Ground-state phase diagram of the Ising model on the fcc lattice of corners and face centres

The infinite fcc lattice of corners and face centres consists of the integer points (x, y, z) with no odd coordinate (type A) or two (type B), with metric R² = x² + y² + z². Each site has a spin σ = ±1, and H = Σ J σᵢσⱼ + Σ Y σᵢσⱼσₖσₗ, counting each pair once, with couplings labelled by symmetry class. Y acts on every image of the regular tetrahedron (0,0,0), (1,1,0), (1,0,1), (0,1,1) (2 per site).

class | R² | example | pairs per site
1 | 2 | (0,0,0) to (1,1,0), A–B | 3
1′ | 2 | (1,1,0) to (1,0,1), B–B | 3
2 | 4 | (−1,1,0) to (1,1,0), B–B, ends share 2 class-1 neighbours | 3/2

Bound the ground-state energy per site, E₀, for all real J₁, J₁′, J₂ and Y.

With spatial averages C = ⟨σᵢσⱼ⟩ and U = ⟨σᵢσⱼσₖσₗ⟩, the energy per site is E = 3J₁C₁ + 3J₁′C₁′ + (3/2)J₂C₂ + 2YU. An inequality that holds in every state of a small cluster can be averaged over all the cluster's symmetry images. That makes it a linear constraint on these moments in any configuration, periodic or not. Below, a, b, c, … are the values on a cluster's sites, in order, and brackets give the classes of their pairs.

On the right triangle a (0,0,0), b (−1,1,0), c (1,1,0) [ab, ac in class 1; bc in 2], ⟨(b+c−a)²⟩ = 3 − 4C₁ + 2C₂ ≥ 1, as the sum is odd, so L₁ = 1 − 2C₁ + C₂ ≥ 0.
On the right triangle a (1,−1,0), b (1,1,0), c (1,0,1) [ac, bc in 1′; ab in 2], (a+b−c)² ≥ 1 gives L₂ = 1 − 2C₁′ + C₂ ≥ 0.
On the sites of L₁, (a+b+c)² ≥ 1 gives L₃ = 1 + 2C₁ + C₂ ≥ 0.
On the regular tetrahedron a (0,0,0), b (1,1,0), c (1,0,1), d (0,1,1), add these lines, whose means follow the arrows:
  −(ab + ac + ad) → −3C₁
  −(bc + bd + cd) → −3C₁′
  3abcd → 3U
Over 2⁴ states the least sum is −3, so L₄ = 1 − C₁ − C₁′ + U ≥ 0.
On the sites of L₄, add:
  ab + ac + ad → 3C₁
  −(bc + bd + cd) → −3C₁′
  −3abcd → −3U
Over 2⁴ states the least sum is −3, so L₅ = 1 + C₁ − C₁′ − U ≥ 0.
On the regular tetrahedron a (0,0,0), b (1,1,0), c (1,0,1), d (0,1,1) [ab, ac, ad in 1; bc, bd, cd in 1′; abcd in U], ⟨(1−a)(1+b)(1+c)(1+d) + (1+a)(1−b)(1−c)(1−d)⟩ = 2 − 6C₁ + 6C₁′ − 2U, so L₆ = 1 − 3C₁ + 3C₁′ − U ≥ 0.
On the sites of L₆, ⟨(1−a)(1−b)(1−c)(1−d) + (1+a)(1+b)(1+c)(1+d)⟩ = 2 + 6C₁ + 6C₁′ + 2U, so L₇ = 1 + 3C₁ + 3C₁′ + U ≥ 0.
On a (1,0,−1), b (1,−1,0), c (0,0,0), d (1,1,0), e (1,0,1) [ac, bc, cd, ce in 1; ab, ad, be, de in 1′; ae, bd in 2], ⟨(a+b−c+d+e)²⟩ = 5 − 8C₁ + 8C₁′ + 4C₂ ≥ 1, so L₈ = 1 − 2C₁ + 2C₁′ + C₂ ≥ 0.
On the sites of L₈, ⟨(a+b+c+d+e)²⟩ = 5 + 8C₁ + 8C₁′ + 4C₂ ≥ 1, so L₉ = 1 + 2C₁ + 2C₁′ + C₂ ≥ 0.

These, with the obvious 1 − C₂ ≥ 0, enclose a polytope with 11 vertices. As E is linear, its least value at a vertex bounds E₀ from below.

vertex | k with Lₖ = 0 | C₁ | C₁′ | C₂ | U | E
I | 1, 2, 4, 5, 6 | 1 | 1 | 1 | 1 | (6J₁ + 6J₁′ + 3J₂ + 4Y)/2
II | 4, 6, 7 | 1/3 | −1/3 | 1 | −1 | (2J₁ − 2J₁′ + 3J₂ − 4Y)/2
III | 5, 6, 7 | −1/3 | −1/3 | 1 | 1 | (3J₂ + 4Y − 2J₁ − 2J₁′)/2
IV | 2, 3, 4, 5, 7 | −1 | 1 | 1 | −1 | (6J₁′ + 3J₂ − 6J₁ − 4Y)/2
V | 4, 6, 7, 8 | 1/3 | −1/3 | 1/3 | −1 | (2J₁ − 2J₁′ + J₂ − 4Y)/2
VI | 1, 2, 3, 5, 6, 8, 9 | 0 | 0 | −1 | 1 | (4Y − 3J₂)/2
VII | 1, 2, 3, 4, 7, 8, 9 | 0 | 0 | −1 | −1 | (−3J₂ − 4Y)/2
VIII | 5, 6, 7, 9 | −1/3 | −1/3 | 1/3 | 1 | (J₂ + 4Y − 2J₁ − 2J₁′)/2
IX | 6, 7, 8, 9 | 0 | −1/3 | −1/3 | 0 | (−2J₁′ − J₂)/2
X | 1, 4, 6, 8 | 1/2 | 0 | 0 | −1/2 | (3J₁ − 2Y)/2
XI | 3, 5, 7, 9 | −1/2 | 0 | 0 | 1/2 | (2Y − 3J₁)/2

Periodic structures realize these:
I: σ = +1 everywhere.
II: σ = +1 only at (1,1,0), with periods (2,0,0), (0,2,0), (0,0,2) (4-site cell).
III: σ = −1 only where y ≡ 0 mod 2 (4-site cell).
IV: σ = +1 on type A and σ = −1 on type B.
V: σ = +1 only where 2x + z ≡ 1 mod 4 (8-site cell).
VI: σ = −1 only at (0,0,0), (1,1,0), (1,0,3), (0,1,3), with periods (2,2,0), (2,0,2), (0,2,2) (8-site cell).
VII: σ = −1 only where x − y − z ≡ 0 mod 4 (8-site cell).
VIII: σ = −1 only where 2x + z ≡ 0, 1 mod 4 (8-site cell).
IX: σ = +1 only at (0,1,−1), (0,0,0), (1,3,0), (1,0,1), (1,2,1), (1,1,2), (0,1,3), with periods (2,2,0), (2,−2,0), (2,0,4) (16-site cell).
X: σ = −1 only at (3,3,0), (0,1,1), (2,1,1), (3,3,2), (1,0,3), (1,2,3), with periods (4,0,0), (0,4,0), (0,0,4) (32-site cell).
XI: σ = −1 only at (0,0,0), (2,0,0), (0,2,0), (2,2,0), (3,3,0), (0,1,1), (2,1,1), (0,0,2), (2,0,2), (0,2,2), (2,2,2), (3,3,2), (1,0,3), (1,2,3), with periods (4,0,0), (0,4,0), (0,0,4) (32-site cell).

As all 11 are realized, the bound is always exact. A realized vertex is a ground state wherever no adjacent vertex (in brackets) is lower, for example:
IX: J₁ + J₂ ≥ 2Y (V), J₁′ + 2Y ≥ J₂ (VI), J₁′ ≥ J₂ + 2Y (VII), J₂ + 2Y ≥ J₁ (VIII).
X: J₁ + 2J₁′ + J₂ + 2Y ≥ 0 (I), J₂ ≥ J₁ + 2J₁′ + 2Y (V), 2Y ≥ J₁ + J₂ (VI), 3J₁ + 3J₂ + 2Y ≤ 0 (VII).
XI: 2J₁′ + J₂ ≥ J₁ + 2Y (IV), 3J₁ + 2Y ≥ 3J₂ (VI), J₁ ≥ J₂ + 2Y (VII), J₁ + J₂ + 2Y ≥ 2J₁′ (VIII).

The last table starts from the box in which each moment has its own range, and admits the Lₖ by cluster size. It counts the region's vertices and those that a structure realizes. The searches whose results were kept took 1 s.

inequalities | vertices | realized | relative volume
none | 16 | 2 | 11.8
up to 3 sites | 12 | 4 | 4.93
up to 4 sites | 9 | 6 | 1.03
up to 5 sites | 11 | 11 | 1.00